The best order of 6 unequal inverse-square repellers in a linear harmonic trap

6 classical particles move on the x axis: 2 of kind A (charge q = 1, trap energy 0.5x²), 2 of kind B (charge q = 1, trap energy x²) and 2 of kind C (charge q = 4, trap energy x²). A pair at distance r adds qq′/r². Find the order in the ground state, and enclose its energy E₀.

Bounds, including the cost of other orders, are rounded outwards (lower ones down, upper ones up), and the closest rival's energy down and its slack up. Percentages come from the printed bounds.

Clusters first. Write each trap energy as kx²/2. The k total 10, so Lagrange's identity bounds the trap energy below by Σ_pairs kk′r²/20, and each pair can be minimized alone.
pair | number | energy | best r | minimum
AA | 1 | (1/20)r² + 1/r² | 2.115 | 0.4472
AB | 4 | (1/10)r² + 1/r² | 1.778 | 0.6325
AC | 4 | (1/10)r² + 4/r² | 2.515 | 1.2649
BB | 1 | (1/5)r² + 1/r² | 1.495 | 0.8944
BC | 4 | (1/5)r² + 4/r² | 2.115 | 1.7889
CC | 1 | (1/5)r² + 16/r² | 2.991 | 3.5777
So E₀ ≥ 19.66. The sum of a triple's three such pair energies has the minimum (certified as below) ABA 1.897 (×2), AAC 3.504 (×2), ABB 2.502 (×2), ABC 3.992 (×8), CAC 6.928 (×2), BBC 5.097 (×2), CBC 7.589 (×2). Each pair lies in 4 triples, and dividing the total by 4 gives E₀ ≥ 21.74. The 15 clusters of 4, divided by 6, give 24.10. The 6 clusters of 5, divided by 4, give 26.46.

In a fixed order each pair energy is convex in x′ − x, so it lies above its tangent at trial positions, a constant force 2qq′/r³. The particles then decouple. With G the net force on one from the others, minimizing kx²/2 − Gx gives E ≥ E_trial − Σ (kx − G)²/(2k) for that whole order. Take CABBAC at −2.51, −1.19, −0.38, 0.38, 1.19, 2.51. For each later particle, a row gives the distance, the pair energy and the force on that particle.
C₁ | 1.32, 2.29568, 3.478 | 2.13, 0.88166, 0.828 | 2.89, 0.47892, 0.331 | 3.7, 0.29218, 0.158 | 5.02, 0.63491, 0.253
A₂ | 0.81, 1.52416, 3.763 | 1.57, 0.4057, 0.517 | 2.38, 0.17654, 0.148 | 3.7, 0.29218, 0.158
B₃ | 0.76, 1.7313, 4.556 | 1.57, 0.4057, 0.517 | 2.89, 0.47892, 0.331
B₄ | 0.81, 1.52416, 3.763 | 2.13, 0.88166, 0.828
A₅ | 1.32, 2.29568, 3.478
particle | G | kx | slack
C₁ | −5.048 | −5.02 | 0.000196
A₂ | −1.108 | −1.19 | 0.00336
B₃ | −0.813 | −0.76 | 0.000702
B₄ | 0.813 | 0.76 | 0.000702
A₅ | 1.108 | 1.19 | 0.00336
C₆ | 5.048 | 5.02 | 0.000196
The rows' pair energies sum to 4.58335 + 2.39858 + 2.61592 + 2.40582 + 2.29568, and the trap adds 14.30510. The minimum for CABBAC is therefore in [28.5959, 28.6045].

trial for CABBAC | lower | upper | gap/E₀
equal spacing 1 from −2.5, matched to the equilibrium | −31 | 31 | 217%
equilibrium rounded to 0.1 | 28.21 | 28.63 | 1.5%
equilibrium rounded to 0.01 | 28.5959 | 28.6045 | 0.030%
equilibrium rounded to 0.001 | 28.60400 | 28.60419 | 0.00066%
Measured from the final upper bound, the cluster bounds leave 31%, 24%, 16% and 7.5%.

The closest rival, CAABBC, taken at −2.63, −1.33, −0.54, 0.22, 0.99, 2.36, has the unbalanced forces −0.029, 0.058, 0.03, −0.198, 0.177, −0.048, so it can't go below its energy less its slack, 29.091 − 0.021 = 29.07. Certifying all 48 orders (up to reflection) at their equilibria, in interval arithmetic, took 0.09 s. The table has the lowest 14 and the highest two.
rank | order | spacings | E, at least
1 | CABBAC | 1.32, 0.81, 0.76, 0.81, 1.32 | 28.60418
2 | CAABBC | 1.30, 0.79, 0.76, 0.78, 1.36 | 29.090
3 | CABABC | 1.32, 0.80, 0.75, 0.77, 1.35 | 29.179
4 | ACBBAC | 1.42, 1.23, 0.77, 0.81, 1.33 | 29.298
5 | ACABBC | 1.40, 1.21, 0.77, 0.78, 1.37 | 29.79
6 | CBAABC | 1.34, 0.76, 0.74, 0.76, 1.34 | 29.79
7 | ACBABC | 1.41, 1.23, 0.76, 0.77, 1.36 | 29.88
8 | ACBBCA | 1.42, 1.24, 0.79, 1.24, 1.42 | 30.04
9 | AACBBC | 0.96, 1.24, 1.17, 0.80, 1.38 | 30.24
10 | AABBCC | 0.97, 0.86, 0.77, 1.16, 1.86 | 30.85
11 | AABCBC | 0.96, 0.86, 1.14, 1.17, 1.40 | 31.26
12 | ABCBAC | 1.02, 1.16, 1.15, 0.82, 1.32 | 31.53
13 | ABABCC | 1.00, 0.77, 0.77, 1.15, 1.85 | 31.98
14 | ABBCAC | 1.01, 0.80, 1.12, 1.20, 1.33 | 32.08
47 | BAACCB | 0.78, 0.75, 1.10, 1.62, 1.17 | 39.29
48 | BACCAB | 0.79, 1.13, 1.61, 1.13, 0.79 | 39.60
The first equilibrium's energy is at most 28.60419. So 28.60418 ≤ E₀ ≤ 28.60419, and the ground state is CABBAC. Any inequivalent order costs at least 0.48 more, about 1.7% of E₀.